Contact forces on a line: energy bounds for AAB, AAC and AABC with masses 3 : 3 : 1

Particles on a continuous line, at zero total momentum, have H = Σpᵢ²/2mᵢ − Σgᵢⱼ δ(xᵢ − xⱼ), with ħ = 1, masses m_A = 3, m_B = 3 and m_C = 1, and couplings g_AA = 3, g_AB = 1, g_AC = 3 and g_BC = −1. Like particles are bosons. Bound the bottom E of the spectrum of AAB, AAC and AABC, and test its stability.

Bounds given as decimals are rounded outwards (lower ones down, upper ones up), and decimal values of ε down. Percentages come from the printed numbers.

Pairs. If the kinetic energy is shared out as Σaᵢⱼpᵢⱼ², with pᵢⱼ conjugate to xᵢ − xⱼ, each attractive pair contributes at least −g²/4a. With μ the reduced mass, the naive a = 1/[2μ(N − 1)], for N particles, drops the pairs' overall motion, and Hall and Post's a = (mᵢ + mⱼ)/(2μΣm) does not. Their optimized version also mixes spectators' momenta into each pᵢⱼ (particles are numbered alphabetically). Percentages are gaps to the best upper bound, relative to its size.
For AAB, the attractive pairs AA and AB get a = (1/6, 1/6) and E ≥ −27/2 + 2 × (−3/2) = −33/2 (71%), or a = (2/9, 2/9) and E ≥ −81/8 + 2 × (−9/8) = −99/8 (28%). With p₁₂ = (p₁ − p₂)/2 and p₁₃ = (p₁ − p₃)/2 + (2/7)p₂, the shares can be a = (0.31893, 0.15680), rounded down, and E ≥ −10.244 (6.4%).
For AAC, the attractive pairs AA and AC get a = (1/6, 1/3) and E ≥ −27/2 + 2 × (−27/4) = −27 (52%), or a = (2/7, 8/21) and E ≥ −63/8 + 2 × (−189/32) = −315/16 (11%). Optimizing gained nothing, once the mixing was rounded to simple fractions.
For AABC, the attractive pairs AA, AB and AC get a = (1/9, 1/9, 2/9) and E ≥ −81/4 + 2 × (−9/4) + 2 × (−81/8) = −45 (135%), or a = (1/5, 1/5, 4/15) and E ≥ −45/4 + 2 × (−5/4) + 2 × (−135/16) = −245/8 (60%). With p₁₂ = (p₁ − p₂)/2, p₁₃ = (p₁ − p₃)/2 + (9/29)p₂ + (1/3)p₄ and p₁₄ = (p₁ − p₄)/2 + (16/65)p₂ + (18/65)p₃, the shares can be a = (0.2734, 0.1482, 0.3816), rounded down, and E ≥ −23.40 (22%).

Orderings. Cut space into the orderings of the particles, and split each contact's g into shares y and y′ for the two orderings that meet there. In one ordering, give the particles numbers u that step up by y from left to right. Completing the squares |∂ᵢΨ + 2mᵢuᵢΨ|², with Σmu shifted to 0, absorbs those shares and leaves the energy ε = −2[Σmu² − (Σmu)²/Σm], so E ≥ min ε. One choice is y = g/2. Another is Barta's, 2mᵢuᵢ = −∂ᵢ ln ψ for ψ = exp(−Σκᵢⱼ|xᵢ − xⱼ|) with κ = μg, and then ε is ψ's local energy. Mirror images are counted together.
For AAB, κ = 9/2 (AA) and 3/2 (AB).
ordering | ε for y = g/2 | 2mu from ψ | its ε
AAB | −13 | −6, 3, 3 | −9
ABA | −3 | −6, 0, 6 | −12
Halving is limited by AAB, where u = (0, 3/2, 2) and E ≥ −2[75/4 − (21/2)²/9] = −13 (35%). Barta's choice is limited by ABA, and gives E ≥ −12 (25%).
For AAC, κ = 9/2 (AA) and 9/4 (AC).
ordering | ε for y = g/2 | 2mu from ψ | its ε
AAC | −108/7 | −27/4, 9/4, 9/2 | −297/16
ACA | −27 | −27/4, 0, 27/4 | −243/16
Halving is limited by ACA, where u = (0, 3/2, 3) and E ≥ −2[117/4 − (21/2)²/7] = −27 (52%). Barta's choice is limited by AAC, and gives E ≥ −297/16 (4.7%).
For AABC, κ = 9/2 (AA), 3/2 (AB), 9/4 (AC) and −3/4 (BC).
ordering | ε for y = g/2 | 2mu from ψ | its ε
AABC | −66/5 | −33/4, 3/4, 15/4, 15/4 | −333/16
AACB | −24 | −33/4, 3/4, 21/4, 9/4 | −417/16
ABAC | −51/5 | −33/4, 3/4, 15/4, 15/4 | −333/16
ABCA | −39/5 | −33/4, 3/4, −3/4, 33/4 | −369/16
ACAB | −219/5 | −33/4, 3/4, 21/4, 9/4 | −273/16
BAAC | −129/5 | −9/4, −21/4, 15/4, 15/4 | −237/16
Halving is limited by ACAB, where u = (0, 3/2, 3, 7/2) and E ≥ −2[66 − 21²/10] = −219/5 (129%). Barta's choice is limited by AACB, and gives E ≥ −417/16 (36%).

Best shares. Maximizing min ε, with y + y′ ≥ g at each contact, is a convex problem, whose solution is rounded here. The last column compares its multipliers with the orderings' probabilities in the best one-term trial state, each rounded so that they add up to 1. For AAB:
ordering | y | ε | probability
AAB | 1.5, 0.103 | −9.661 | 0.759 / 0.784
ABA | 0.897, 0.897 | −9.656 | 0.241 / 0.216
So E ≥ −9.661, and with six decimals in y, E ≥ −9.660 (0.29%, 0.04 s).
For AAC:
ordering | y | ε | probability
AAC | 1.5, 1.784 | −17.76 | 0.771 / 0.756
ACA | 1.216, 1.216 | −17.75 | 0.229 / 0.244
So E ≥ −17.76, and with six decimals in y, E ≥ −17.755 (0.11%, <0.01 s).
For AABC:
ordering | y | ε | probability
AABC | 1.5, 0.56, 0.913 | −19.36 | 0.115 / 0.123
AACB | 1.5, 1.902, −1.913 | −19.36 | 0.244 / 0.199
ABAC | 1.37, 0.44, 1.443 | −19.35 | 0.119 / 0.109
ABCA | 1.456, −0.5, 1.557 | −19.35 | 0.064 / 0.057
ACAB | 1.292, 1.098, −0.456 | −19.37 | 0.161 / 0.176
BAAC | −0.37, 1.5, 1.708 | −19.36 | 0.297 / 0.336
So E ≥ −19.37, and with six decimals in y, E ≥ −19.36 (1.0%, 0.02 s).

Upper bounds. The state exp(−Σ c × gap between neighbours) is continuous if each rate c depends only on the two groups that the gap separates, and an ordering then has weight Π1/c, as does its mirror image.
For AAB, ψ has c = 6 (A|AB) and 3 (B|AA), and the weighted mean of its ε gives E ≤ −48/5. Rates (6, 3.3) give −9.623, and a sum of six such terms gives −9.632 (0.1 s).
For AAC, ψ has c = 27/4 (A|AC) and 9/2 (C|AA), and the weighted mean of its ε gives E ≤ −567/32. Rates (6.8, 4.4) give −17.730, and a sum of six such terms gives −17.736 (0.08 s).
For AABC, ψ has c = 33/4 (A|ABC), 9/4 (B|AAC), 15/4 (C|AAB), 15/2 (AA|BC) and 15/2 (AB|AC), and the weighted mean of its ε gives E ≤ −18.85. Rates (8, 2.6, 4.2, 7, 7.9) give −19.07, and a sum of six such terms gives −19.16 (1.1 s).

Result. The same method bounds the fragments, whose energies are the break-up thresholds. For AAB, −9.660 ≤ E ≤ −9.632. The thresholds obey E(AA) ≥ −27/4 and E(AB) ≥ −3/4, so AAB is stable by at least 2.8. For AAC, −17.755 ≤ E ≤ −17.736. The thresholds obey E(AA) ≥ −27/4 and E(AC) ≥ −27/8, so AAC is stable by at least 10. For AABC, −19.36 ≤ E ≤ −19.16. The thresholds obey E(AAC) ≥ −17.76, E(AAB) ≥ −9.66, E(BC) + E(AA) ≥ −6.75 and E(AC) + E(AB) ≥ −4.13, and the rest are no lower than the last, so AABC is stable by at least 1.4.